Completing the square for a soft Coulomb potential in three dimensions

(a) A particle in three dimensions has H = −∇² + V with V = −16/√(1 + r²) (ħ²/2m = 1). E₀ is its lowest energy with angular momentum ℓ = 1. Bound E₀ from below by factorizing H, and from above by a trial state.
(b) As in (a), with ℓ = 2.
(c) As in (a), with ℓ = 3.

Bounds are rounded outwards (lower ones down, upper ones up). Gaps, and the percentages by which bounds miss, come from the rounded numbers as printed.

(a) Writing ψ = rYf(r), with Y a spherical harmonic, makes f a radial function in 5 dimensions, with ∇²f = f″ + 4f′/r and weight r⁴. Put y = 1/√(1 + r²) ∈ (0, 1], so that y′ = −ry³, r² = 1/y² − 1 and V = −16y.

For real W(r), integrating ‖f′ + Wf‖² by parts gives H = A†A + U, with A = d/dr + W and U = V + div W − W², where div W = W′ + 4W/r. As A†A ≥ 0, E₀ ≥ inf U, and a number lies under U if the difference can be written with no negative term.

With W = ary, U = −a² + (4a − 16)y + a²y² + ay³, and inf U is largest near a = 2.09. For W = 13ry/6,
  div W = 26y/3 + 13y³/6 and W² = 169/36 − 169y²/36
  U = −169/36 − 22y/3 + 169y²/36 + 13y³/6
  U + 209/30 = 409/180 − 22y/3 + 169y²/36 + 13y³/6 = (13/6)y(y − 2/3)² + (91/12)(y − 64/117)² + 199/63180 ≥ 0
so E₀ ≥ −209/30 > −6.97.

Upper bound. The mean energy of any trial state is at least E₀. Take f = φ = y⁴, so that f′/φ = −4ry². Averaging over the normalized φ², ⟨yⁿ⁺²⟩/⟨yⁿ⟩ = (n + 3)/(n + 8) and ⟨y⟩ = 64/(35π) (a ratio of beta functions), so ⟨y⟩ = 64/(35π), ⟨y²⟩ = 3/8 and ⟨y⁴⟩ = 3/16. Then
  kinetic = ⟨16y² − 16y⁴⟩ = 6 − 3 = 3
  potential = ⟨−16y⟩ = −1024/(35π)
and E₀ ≤ 3 − 1024/(35π) < −6.31.

So −6.97 ≤ E₀ ≤ −6.31, a gap of 9.7% of the binding energy. Numerically (uncertified) E₀ ≈ −6.770. On the same scale the lower bound misses it by 3.0%, and the upper by 6.8%. In the numerical state, ⟨A†A⟩ makes up 3% of E₀ + 209/30 and ⟨U + 209/30⟩ the other 97%.

(b) Writing ψ = r²Yf(r), with Y a spherical harmonic, makes f a radial function in 7 dimensions, with ∇²f = f″ + 6f′/r and weight r⁶.

For real W(r), integrating ‖f′ + Wf‖² by parts gives H = A†A + U, with A = d/dr + W and U = V + div W − W², where div W = W′ + 6W/r.

With W = ary, U = −a² + (6a − 16)y + a²y² + ay³, and inf U is largest near a = 1.89. For W = 15ry/8,
  div W = 45y/4 + 15y³/8 and W² = 225/64 − 225y²/64
  U = −225/64 − 19y/4 + 225y²/64 + 15y³/8
  U + 239/50 = 2023/1600 − 19y/4 + 225y²/64 + 15y³/8 = (15/8)y(y − 1/2)² + (345/64)(y − 167/345)² + 71/55200 ≥ 0
so E₀ ≥ −239/50 = −4.78.

Upper bound. Take f = φ = y⁵, so that f′/φ = −5ry². Averaging over the normalized φ², ⟨yⁿ⁺²⟩/⟨yⁿ⟩ = (n + 3)/(n + 10) and ⟨y⟩ = 512/(315π) (a ratio of beta functions), so ⟨y⟩ = 512/(315π), ⟨y²⟩ = 3/10 and ⟨y⁴⟩ = 1/8. Then
  kinetic = ⟨25y² − 25y⁴⟩ = 15/2 − 25/8 = 35/8
  potential = ⟨−16y⟩ = −8192/(315π)
and E₀ ≤ 35/8 − 8192/(315π) < −3.90.

So −4.78 ≤ E₀ ≤ −3.90, a gap of 19% of the binding energy. Numerically (uncertified) E₀ ≈ −4.682. On the same scale the lower bound misses it by 2.1%, and the upper by 17%. In the numerical state, ⟨A†A⟩ makes up 3% of E₀ + 239/50 and ⟨U + 239/50⟩ the other 97%.

(c) Writing ψ = r³Yf(r), with Y a spherical harmonic, makes f a radial function in 9 dimensions, with ∇²f = f″ + 8f′/r and weight r⁸.

For real W(r), integrating ‖f′ + Wf‖² by parts gives H = A†A + U, with A = d/dr + W and U = V + div W − W², where div W = W′ + 8W/r.

With W = ary, U = −a² + (8a − 16)y + a²y² + ay³, and inf U is largest near a = 1.67. For W = 17ry/10,
  div W = 68y/5 + 17y³/10 and W² = 289/100 − 289y²/100
  U = −289/100 − 12y/5 + 289y²/100 + 17y³/10
  U + 827/250 = 209/500 − 12y/5 + 289y²/100 + 17y³/10 = (y − 1/3)²(223/75 + 17y/10) + (21/20)(y − 13/45)² ≥ 0
so E₀ ≥ −827/250 > −3.31.

Upper bound. Take f = φ = y⁵, so that f′/φ = −5ry². Averaging over the normalized φ², ⟨yⁿ⁺²⟩/⟨yⁿ⟩ = (n + 1)/(n + 10) and ⟨y⟩ = 256/(315π) (a ratio of beta functions), so ⟨y⟩ = 256/(315π), ⟨y²⟩ = 1/10 and ⟨y⁴⟩ = 1/40. Then
  kinetic = ⟨25y² − 25y⁴⟩ = 5/2 − 5/8 = 15/8
  potential = ⟨−16y⟩ = −4096/(315π)
and E₀ ≤ 15/8 − 4096/(315π) < −2.26.

So −3.31 ≤ E₀ ≤ −2.26, a gap of 32% of the binding energy. Numerically (uncertified) E₀ ≈ −3.255. On the same scale the lower bound misses it by 1.7%, and the upper by 31%. In the numerical state, ⟨A†A⟩ makes up 5% of E₀ + 827/250 and ⟨U + 827/250⟩ the other 95%.